Testing a local energy checked on a grid for a well with an algebraic tail on the line

(a) A particle on the line has H = −d²/dx² + V with V = −8/(1 + x²)² − 10/(1 + x²)³ (ħ²/2m = 1). E₀ is its lowest energy. The ground state has no node, so work among even states. Put y = 1/(1 + x²) ∈ (0, 1], so that y′ = −2xy², x² = 1/y − 1 and V = −8y² − 10y³. Let C be the least value of Hξ/ξ at y = 1/3, 2/3 and 1, where ξ > 0 has −ξ′/ξ = x(9y² − 2y). Prove or refute the claim E₀ ≥ C.
(b) As in (a), with V = −12/(1 + x²)² − 10/(1 + x²)³ (which becomes −12y² − 10y³) and −ξ′/ξ = x(11y² − 3y).
(c) As in (a), with V = −36/(1 + x²)² − 10/(1 + x²)³ (which becomes −36y² − 10y³) and −ξ′/ξ = x(21y² − 8y).

Bounds are rounded outwards (lower ones down, upper ones up), and in the proof C is rounded towards E₀. Gaps and percentages come from the rounded numbers as printed.

(a) The local energy is −8y² − 10y³ + (2y − 31y² + 36y³) − (4y − 40y² + 117y³ − 81y⁴) = −2y + y² − 91y³ + 81y⁴, with the values
  y = 1/3: −2/3 + 1/9 − 91/27 + 1 = −79/27
  y = 2/3: −4/3 + 4/9 − 728/27 + 16 = −320/27
  y = 1: −2 + 1 − 91 + 81 = −11
so C = −320/27 > −11.852. But at y = 3/4 it is −3/2 + 9/16 − 2457/64 + 6561/256 = −3507/256, which is lower, so Barta's inequality with ξ does not give C.

The state ψ = y^a has ⟨yⁿ⁺¹⟩/⟨yⁿ⟩ = (4a + 2n − 1)/(2(2a + n)), and kinetic energy a(4a − 1)/(2(2a + 1)). So ⟨H⟩ = a(4a − 1)/(2(2a + 1)) − (4a + 1)(4a − 1)/(a(2a + 1)) − 5(4a + 1)(4a − 1)(4a + 3)/(16a(a + 1)(2a + 1)), which has a minimum near a = 2.89, and a = 3 gives E₀ ≤ 33/14 − 143/21 − 3575/448 = −2387/192 < −12.432. That is less than C, so the claim is false.

A valid lower bound. For real W(x), integrating ‖ψ′ + Wψ‖² by parts gives H = A†A + U, with A = d/dx + W and U = V + W′ − W². As A†A ≥ 0, E₀ ≥ inf U, and a number lies under U if the difference can be written with no negative term. With W = x(ay + by²), U = −(a² + a)y + (a² − 2ab + 2a − 3b − 8)y² + (2ab − b² + 4b − 10)y³ + b²y⁴, and inf U is largest near a = 6.13 and b = −0.609. For W = x(307y/50 − 31y²/50),
  W′ = −307y/50 + 707y²/50 − 62y³/25 and W² = 94249y/2500 − 113283y²/2500 + 3999y³/500 − 961y⁴/2500
  U = −109599y/2500 + 128633y²/2500 − 10239y³/500 + 961y⁴/2500
  U + 312/25 = (1 − y)[(y − 4/5)²(121741/6250 − 961y/2500) + 1072/78125 + 3257y/62500] ≥ 0
so E₀ ≥ −312/25 = −12.48.

So −12.480 ≤ E₀ ≤ −12.432, a gap of 0.86% of the zero-point energy (5.56). Numerically (uncertified) E₀ ≈ −12.4395. On the same scale the lower bound misses it by 0.73%, and the upper by 0.13%. C ≈ −11.8519 lies above the numerical E₀ by 11% of that scale.

(b) The local energy is −12y² − 10y³ + (3y − 39y² + 44y³) − (9y − 75y² + 187y³ − 121y⁴) = −6y + 24y² − 153y³ + 121y⁴, with the values
  y = 1/3: −2 + 8/3 − 17/3 + 121/81 = −284/81
  y = 2/3: −4 + 32/3 − 136/3 + 1936/81 = −1196/81
  y = 1: −6 + 24 − 153 + 121 = −14
so C = −1196/81 > −14.766. But at y = 3/4 it is −9/2 + 27/2 − 4131/64 + 9801/256 = −4419/256, which is lower, so Barta's inequality with ξ does not give C.

The state ψ = y^a has ⟨yⁿ⁺¹⟩/⟨yⁿ⟩ = (4a + 2n − 1)/(2(2a + n)), and kinetic energy a(4a − 1)/(2(2a + 1)). So ⟨H⟩ = a(4a − 1)/(2(2a + 1)) − 3(4a + 1)(4a − 1)/(2a(2a + 1)) − 5(4a + 1)(4a − 1)(4a + 3)/(16a(a + 1)(2a + 1)), which has a minimum near a = 3.19, and a = 3 gives E₀ ≤ 33/14 − 143/14 − 3575/448 = −7095/448 < −15.837. That is less than C, so the claim is false.

A valid lower bound. With W = axy, U = −(a² + a)y + (a² + 2a − 12)y² − 10y³, and inf U is largest near a = 6.08. For W = 49xy/8,
  W′ = 49y²/4 − 49y/8 and W² = 2401y/64 − 2401y²/64
  U = −2793y/64 + 2417y²/64 − 10y³
  U + 799/50 = 799/50 − 2793y/64 + 2417y²/64 − 10y³ = (y − 9/10)²(28951/1472 − 10y) + (9/92)(y − 17/24)² ≥ 0
so E₀ ≥ −799/50 = −15.98.

So −15.980 ≤ E₀ ≤ −15.837, a gap of 2.3% of the zero-point energy (6.15). Numerically (uncertified) E₀ ≈ −15.8516. On the same scale the lower bound misses it by 2.1%, and the upper by 0.24%. C ≈ −14.7654 lies above the numerical E₀ by 18% of that scale.

(c) The local energy is −36y² − 10y³ + (8y − 79y² + 84y³) − (64y − 400y² + 777y³ − 441y⁴) = −56y + 285y² − 703y³ + 441y⁴, with the values
  y = 1/3: −56/3 + 95/3 − 703/27 + 49/9 = −205/27
  y = 2/3: −112/3 + 380/3 − 5624/27 + 784/9 = −860/27
  y = 1: −56 + 285 − 703 + 441 = −33
so C = −33. But at y = 3/4 it is −42 + 2565/16 − 18981/64 + 35721/256 = −9915/256, which is lower, so Barta's inequality with ξ does not give C.

The state ψ = y^a has ⟨yⁿ⁺¹⟩/⟨yⁿ⟩ = (4a + 2n − 1)/(2(2a + n)), and kinetic energy a(4a − 1)/(2(2a + 1)). So ⟨H⟩ = a(4a − 1)/(2(2a + 1)) − 9(4a + 1)(4a − 1)/(2a(2a + 1)) − 5(4a + 1)(4a − 1)(4a + 3)/(16a(a + 1)(2a + 1)), which has a minimum near a = 4.63, and a = 5 gives E₀ ≤ 95/22 − 3591/110 − 3059/352 = −65151/1760 < −37.017. That is less than C, so the claim is false.

A valid lower bound. With W = axy, U = −(a² + a)y + (a² + 2a − 36)y² − 10y³, and inf U is largest near a = 8.86. For W = 53xy/6,
  W′ = 53y²/3 − 53y/6 and W² = 2809y/36 − 2809y²/36
  U = −3127y/36 + 2149y²/36 − 10y³
  U + 1117/30 = 1117/30 − 3127y/36 + 2149y²/36 − 10y³ = (y − 19/20)²(1177/36 − 10y) + 8(y − 943/960)² + 19/2560 ≥ 0
so E₀ ≥ −1117/30 > −37.234.

So −37.234 ≤ E₀ ≤ −37.017, a gap of 2.4% of the zero-point energy (8.95). Numerically (uncertified) E₀ ≈ −37.0464. On the same scale the lower bound misses it by 2.1%, and the upper by 0.33%. C = −33 lies above the numerical E₀ by 45% of that scale.